Weighted cluster bounds for the extended Hubbard model on a chain with triangles, pentagons and four sites per cell at n = 7/4

Spin-½ electrons move on an infinite one-dimensional lattice with sites A, B, C and D in each cell. Each cell's bonds, with the far end's cell offset in brackets, are of four types:
  α: A–B, A–C(1)
  β: B–C
  γ: B–D, C–D
  δ: D–D(1)
Coordination numbers are 2 for A, 3 for B and C, and 4 for D.

  H = Σ_bonds [−t T_ij + V n_i n_j] + Σ_sites U d_i,

with T_ij = Σ_σ (c†_iσ c_jσ + h.c.), n_i = n_i↑ + n_i↓ and d_i = n_i↑ n_i↓. Here t = 1, V = 1 and U = 1. There are n = 7/4 electrons per site, or 7 per cell, and e is the ground-state energy per site. How well do clusters of 2 to 7 sites bound e from below?

Bounds are rounded outwards (lower ones down, upper ones up), and levels are rounded down unless marked “about”; a tiny safety margin can shift even round values. Unless stated otherwise, gaps and percentages come from the printed numbers.

Single bonds. Sharing each site's terms equally among its bonds writes H − μ Σ n_i, with μ = 10.5, as a sum of two-site operators h.
  α, 2 per cell (1 = A, 2 = B): h = −T_12 + n_1 n_2 + 0.5 d_1 + (1/3) d_2 − 5.25 n_1 − 3.5 n_2. With N = 0 to 4 electrons the lowest levels are 0, −4.375 − 0.125√113 ≥ −5.7038, −10.7847, −257/24 − (1/24)√937 ≥ −11.9838 and −38/3.
  β, 1 per cell (1 = B, 2 = C): h = −T_12 + n_1 n_2 + (1/3)(d_1 + d_2) − 3.5(n_1 + n_2). The levels are 0, −4.5, −19/3 − (1/3)√37 ≥ −8.3610, −55/6 and −28/3.
  γ, 2 per cell (1 = B, 2 = D): h = −T_12 + n_1 n_2 + (1/3) d_1 + 0.25 d_2 − 3.5 n_1 − 2.625 n_2. The levels are 0, −3.0625 − 0.0625√305 ≥ −4.1541, −7.7328, −331/48 − (1/48)√2665 ≥ −7.9714 and −23/3.
  δ, 1 per cell (1 = D, 2 = D): h = −T_12 + n_1 n_2 + 0.25(d_1 + d_2) − 2.625(n_1 + n_2). The levels are 0, −3.625, −4.625 − 0.125√265 ≥ −6.6599, −6.625 and −6.
A cell has ⟨Σ n_i⟩ = 7, so e ≥ [2 × (−12.6667) − 9.3334 + 2 × (−7.9714) − 6.6599 + 10.5 × 7]/4 ≥ 4.0576.

Upper bounds come from trial states. Uncorrelated sites, filled at random so as to minimize just the on-site terms, have energy 5.34375. A Hartree–Fock state in a doubled cell (densities that differ by up to 0.29 on equivalent sites) gives e ≤ 4.5336. Matrix-product states of bond dimension 16, 40 and 100 give e ≤ 4.5302, 4.5263 and 4.5254. A gap is the distance from a lower bound to 4.5254, relative to the energy 5.34375 − 4.5254 ≈ 0.8184 gained over the uncorrelated sites.

Anderson's clusters. Averaging a ground state over the lattice's symmetries keeps its energy and gives equivalent terms equal means. The equivalent sites are B ~ C. So if a cluster operator h has the same total coefficient, for each type of term, as one cell of H − μ Σ n_i, then 4e − 7μ = ⟨h⟩, which is at least the lowest level λ of h over all sectors of particle number and Sᶻ. Each bound has its own best μ, and a cluster's means refer to a mixture of the lowest states of h with the right density. Several clusters (I, II, …) may share h, and then their λ add. In equal sharing, each of them counts once for every symmetric copy that it has per cell. The table gives the lower bound on e when each total is shared equally, and when the shares are optimized. Sites are named by position, so B1 is site B of cell 1.
row | sites | shape | bonds | largest sector | equal weights | optimized | gap | seconds
(a) | B0 C0 D0; A0 B0 D0; B0 D0 D1 | triangle; path; path | 1β 2γ; 1α 1γ; 1γ 1δ | 9 | 3.7670 | 4.3122 | 26% | 0.2
(b) | B0 C0 D0; A0 B0 C1; B0 D0 D1 | triangle; path; path | 1β 2γ; 2α; 1γ 1δ | 9 | 3.9321 | 4.3122 | 26% | 0.2
(c) | A0 B0 C0 D0; B0 C0 D0 D1 | triangle, one dangling site; triangle, one dangling site | 1α 1β 2γ; 1β 2γ 1δ | 36 | 3.4723 | 4.3131 | 26% | 0.2
(d) | A0 B0 C0 D0 D1 | triangle, two dangling sites | 1α 1β 2γ 1δ | 100 | 3.6259 | 4.3132 | 26% | 0.1
(e) | A0 B0 C0 D0 C1 D1 | triangle, 5-ring | 2α 1β 3γ 1δ | 400 | 4.1750 | 4.3228 | 25% | 0.2
(f) | A0 D0 B1 C1 D1 D2 | triangle, three dangling sites | 1α 1β 2γ 2δ | 400 | 3.0057 | 4.4378 | 11% | 0.3
(g) | A0 B0 C0 D0 B1 C1 D1 | two triangles, 5-ring | 2α 2β 4γ 1δ | 1225 | 4.2787 | 4.3229 | 25% | 0.5
(h) | A0 D0 A1 B1 C1 D1 D2 | triangle, four dangling sites | 2α 1β 2γ 2δ | 1225 | 3.1178 | 4.4416 | 10% | 0.6
With equal weights (c), (d), (f) and (h) each lose to some smaller cluster. Optimized, (a) with 3 sites beats every equal-weight row. At equal size, optimized (f) beats (e) and (h) beats (g) despite having fewer bonds.

Number the sites as listed, from 1. Row (b) has bonds β 12, γ 13 23 in I, α 12 13 in II and γ 12, δ 23 in III. Its optimized weights, at μ = 9.99, round to
  h on I = −T_12 − 1.08(T_13 + T_23)/2 + 1.74(d_1 + d_2)/2 − 0.11 d_3 + n_1 n_2 + 0.81(n_1 n_3 + n_2 n_3)/2 − 9.37(n_1 + n_2)/2 − 1.81 n_3.
  h on II = −2(T_12 + T_13)/2 + d_1 − 0.47(d_2 + d_3)/2 + 2(n_1 n_2 + n_1 n_3)/2 − 9.99 n_1 − 4.33(n_2 + n_3)/2.
  h on III = −0.92 T_12 − T_23 + 0.73 d_1 + 0.61 d_2 + 0.5 d_3 + 1.19 n_1 n_2 + n_2 n_3 − 6.28 n_1 − 5.4 n_2 − 2.78 n_3.
With 0, 1, 2, … electrons the lowest levels are about 0.00, −5.83, −10.77, −12.58, −13.475, −13.485, −13.490 on I; 0.00, −10.24, −19.48, −19.71, −20.111, −20.111, −20.110 on II; 0.00, −6.93, −12.99, −16.38, −19.090, −19.083, −18.32 on III. The proved minima give e ≥ [−13.4901 − 20.1114 − 19.0901 + 9.99 × 7]/4 = 4.3096. A separate certificate, not shown, has less rounded coefficients, and its own minima over all particle numbers give 4.3122.

Row (e) has bonds α 12 15, β 23, γ 24 34 56, δ 46. Its optimized weights, at μ = 10.02, round to
  h = −T_12 − T_15 − T_23 − 0.71 T_24 − 0.71 T_34 − 0.58 T_56 − T_46 + d_1 + 0.83 d_2 + 1.03 d_3 + 0.14 d_5 + 0.62 d_4 + 0.38 d_6 + 0.49 n_1 n_2 + 1.51 n_1 n_5 + n_2 n_3 + 0.78 n_2 n_4 + 0.8 n_3 n_4 + 0.42 n_5 n_6 + n_4 n_6 − 10.02 n_1 − 7.22 n_2 − 6.39 n_3 − 6.43 n_5 − 6.32 n_4 − 3.7 n_6.
The levels are about 0.00, −10.60, −20.32, −28.00, −35.00, −39.67, −43.83, −46.91, −49.76, −51.59, −52.849, −52.850, −52.16. The proved minimum gives e ≥ [−52.8501 + 10.02 × 7]/4 ≥ 4.3224. A separate certificate with less rounded coefficients gives 4.3228.

Row (f) has bonds α 14, β 34, γ 35 45, δ 25 56. Its optimized weights, at μ = 8.2, round to
  h = −2 T_14 − T_34 − 0.96 T_35 − 1.04 T_45 − (T_25 + T_56)/2 + d_1 + 1.15 d_3 + 0.85 d_4 + 0.48(d_2 + d_6)/2 + 0.52 d_5 + 2 n_1 n_4 + n_3 n_4 + 0.94 n_3 n_5 + 1.06 n_4 n_5 + (n_2 n_5 + n_5 n_6)/2 − 8.2 n_1 − 5.64 n_3 − 10.76 n_4 − 1.64(n_2 + n_6)/2 − 6.56 n_5.
The levels are about 0.00, −12.18, −23.22, −28.74, −34.01, −36.80, −38.91, −39.633, −39.602, −39.645, −39.651, −38.84, −37.60. The proved minimum gives e ≥ [−39.6515 + 8.2 × 7]/4 ≥ 4.4371. A separate certificate with less rounded coefficients gives 4.4378.

Row (h) has bonds α 15 34, β 45, γ 46 56, δ 26 67. In its certificate, at μ = 8.15, h is the sum over rows of the coefficient times the average of the operators.
operators | equal share | mean at equal shares (uncertified) | optimized coefficient, rounded
d_i on D, total 1:
  d_2, d_7 | 2/3 | 0.98 | 0.55
  d_6 | 1/3 | 0.01 | 0.45
n_i on D, total −8.15:
  n_2, n_7 | 2/3 | 1.98 | −1.67
  n_6 | 1/3 | 0.14 | −6.48
The terms that leave no choice add −2(T_15 + T_34)/2 − T_45 − 2(T_46 + T_56)/2 − (T_26 + T_67)/2 + (d_1 + d_3)/2 + 2(d_4 + d_5)/2 + 2(n_1 n_5 + n_3 n_4)/2 + n_4 n_5 + 2(n_4 n_6 + n_5 n_6)/2 + (n_2 n_6 + n_6 n_7)/2 − 8.15(n_1 + n_3)/2 − 16.3(n_4 + n_5)/2.
The levels are about 0.00, −9.91, −18.87, −24.56, −29.44, −32.60, −35.74, −37.40, −38.80, −39.281, −39.23, −39.284, −39.284, −38.45, −37.20. The proved minimum gives e ≥ [−39.2839 + 8.15 × 7]/4 ≥ 4.4415. A separate certificate with less rounded coefficients gives 4.4416. Equal weights let ⟨n_2⟩ exceed ⟨n_6⟩ by 1.84, and the optimum brings both to about 1.26.

Reweighting (h) gains 1.3238, or 94% of its gap at equal weights. By the unrounded bounds of separate runs, reweighting only n_i gives over 99% of that gain and only d_i gives 82%.

The gap 0.0838 of (h) splits among the terms of H by the difference of their uncertified means:
term | coefficient per site | mean in the bound | in the best trial state | part of the gap
T_ij on α bonds | −0.5 | 0.1070 | 0.0437 | 0.0317
T_ij on β bonds | −0.25 | −0.1021 | −0.1353 | 0.0083
T_ij on γ bonds | −0.5 | 0.4950 | 0.4810 | 0.0070
T_ij on δ bonds | −0.25 | 1.2127 | 1.0768 | 0.0340
d_i on A | 0.25 | 0.9744 | 0.9872 | 0.0032
d_i on B and C | 0.5 | 0.8859 | 0.9182 | 0.0162
d_i on D | 0.25 | 0.4133 | 0.3538 | −0.0149
n_i n_j on α bonds | 0.5 | 3.7179 | 3.8092 | 0.0457
n_i n_j on β bonds | 0.25 | 3.5426 | 3.6716 | 0.0323
n_i n_j on γ bonds | 0.5 | 2.3176 | 2.2239 | −0.0469
n_i n_j on δ bonds | 0.25 | 1.3083 | 1.1771 | −0.0328

Result: 4.4416 ≤ e ≤ 4.5254, a gap of 10%. The lower bound comes from the separate certificate for row (h). The best mean-field energy found, 4.5336, is too high by 0.0082 to 0.0920.